Rydberg blockade on a 20-site patch of the maple-leaf lattice, at detuning Δ = 1.5

20 atoms sit on a triangular grid of spacing 1 (dots are empty):
   .   .   1   2   .   .
 .   .   .   3   4   5   6
   7   8   9  10  11  12
13  14  15  16   .  17   .
   .   .  18  19   .   .
 .   .   .   .  20   .   .
A radius of 1.9 blockades 61 pairs. No such pair may be doubly excited. In units of half the Rabi frequency, H = −Σ σˣᵢ − Δk on the allowed configurations, where k counts excited atoms and Δ = 1.5. Bound the lowest energy E₀.

Bounds, including those on Hψ/ψ, ⟨k⟩ and the cliques' levels, are rounded outwards (lower ones down, upper ones up). Widths come from the printed bounds.

Keeping the blockade only inside the cliques {1,2,3,4}, {5,11,12,17}, {6}, {7,8,13,14}, {9,10,15,16}, {18,19,20} enlarges the space, which can only lower the energy. Each clique is then a superatom whose drive grows as √size, with lowest level −(1.5 + √(2.25 + 4×4))/2 > −2.887, −(1.5 + √(2.25 + 4×3))/2 > −2.638 and −(1.5 + √(2.25 + 4×1))/2 = −2, so E₀ ≥ −4×2.887 − 2.638 − 2 = −16.186.

Off-diagonal elements are ≤ 0, so E₀ ≥ min Hψ/ψ for any ψ > 0 (Barta). The N(k) configurations with k excitations leave at most F(k) atoms free to be excited. Take ψ = 0.79ᵏ. Then Hψ/ψ (last column) is lowest for an excited set that leaves the most free:
k | N | such a set | its free atoms | F | −k/0.79 − 1.5k − 0.79F ≥
0 | 1 | {} | {1…20} | 20 | −15.8
1 | 20 | {20} | {1…17} | 17 | −16.2
2 | 129 | {6,17} | {1,2,3,4,7,8,9,13,14,15,16,18,20} | 13 | −15.81
3 | 334 | {6,17,20} | {1,2,3,4,7,8,9,13,14,15,16} | 11 | −16.99
4 | 351 | {2,6,17,20} | {7,8,9,13,14,15,16} | 7 | −16.6
5 | 125 | {6,13,15,17,20} | {1,2,3,4} | 4 | −16.99
6 | 15 | {1,6,7,16,17,20} | {} | 0 | −16.6
So this ψ gives E₀ ≥ −16.99. From above, ψ = 1ᵏ weights the rows by N×1ᵏ ≈ 1, 20, 129, 334, 351, 125, 15. The unrounded weights give ⟨k⟩ ≥ 3.486, so E₀ ≤ −(1.5 + 2/1)⟨k⟩ ≤ −12.20.

Now let ψ be any function of k. Barta gives E₀ ≥ −16.73 if every ratio r(k) = ψ(k+1)/ψ(k) has F(k)r(k) ≤ 16.73 − 1.5k − k/r(k−1). Rounding each down:
  r(0) = 16.73/20 → 0.8365
  r(1) = (16.73 − 1.5 − 1/0.8365)/17 → 0.8255
  r(2) = (16.73 − 3 − 2/0.8255)/13 → 0.8697
  r(3) = (16.73 − 4.5 − 3/0.8697)/11 → 0.7982
  r(4) = (16.73 − 6 − 4/0.7982)/7 → 0.8169
  r(5) = (16.73 − 7.5 − 5/0.8169)/4 → 0.7773
and finally 16.73 − 9 − 6/0.7773 ≈ 0.011 ≥ 0. This is a tridiagonal eigenproblem with squared off-diagonals (k+1)F(k) = 20, 34, 39, 44, 35, 24. Rayleigh's upper bound replaces F(k) by its mean (k+1)N(k+1)/N(k), giving 20, 2²×129/20 ≈ 25.8, 3²×334/129 ≈ 23.3, 4²×351/334 ≈ 16.8, 5²×125/351 ≈ 8.90, 6²×15/125 ≈ 4.32.

Barta's and Rayleigh's bounds, each optimized separately, with parameters counted after symmetry and widths relative to the 4.615 that driving provably gains below −9:
  ψ(k), from the two tridiagonal eigenvalues (6 parameters): [−16.7284, −12.3685], 94%
  a factor per excited atom (20 parameters, 0.1 s): [−15.2845, −13.5584], 37%
  × a function of k (25 parameters, 0.1 s): [−14.6742, −13.5643], 24%
  × a factor per free atom (42 parameters, 0.4 s): [−13.8487, −13.6106], 5.2%
  × pair factors at distance 2 in the blockade graph (116 parameters, 4 s): [−13.6852, −13.6143], 1.5%
  eigenvector (all 975 configurations): [−13.6151, −13.6150]

Eigenvectors also give E₀ ≥ −12.5673 at Δ = 1.25 and −14.7284 at 1.75. By concavity in Δ, the ground state's ⟨k⟩ lies between 4(13.615 − 12.5673) = 4.1908 and 4(14.7284 − 13.615) = 4.4536.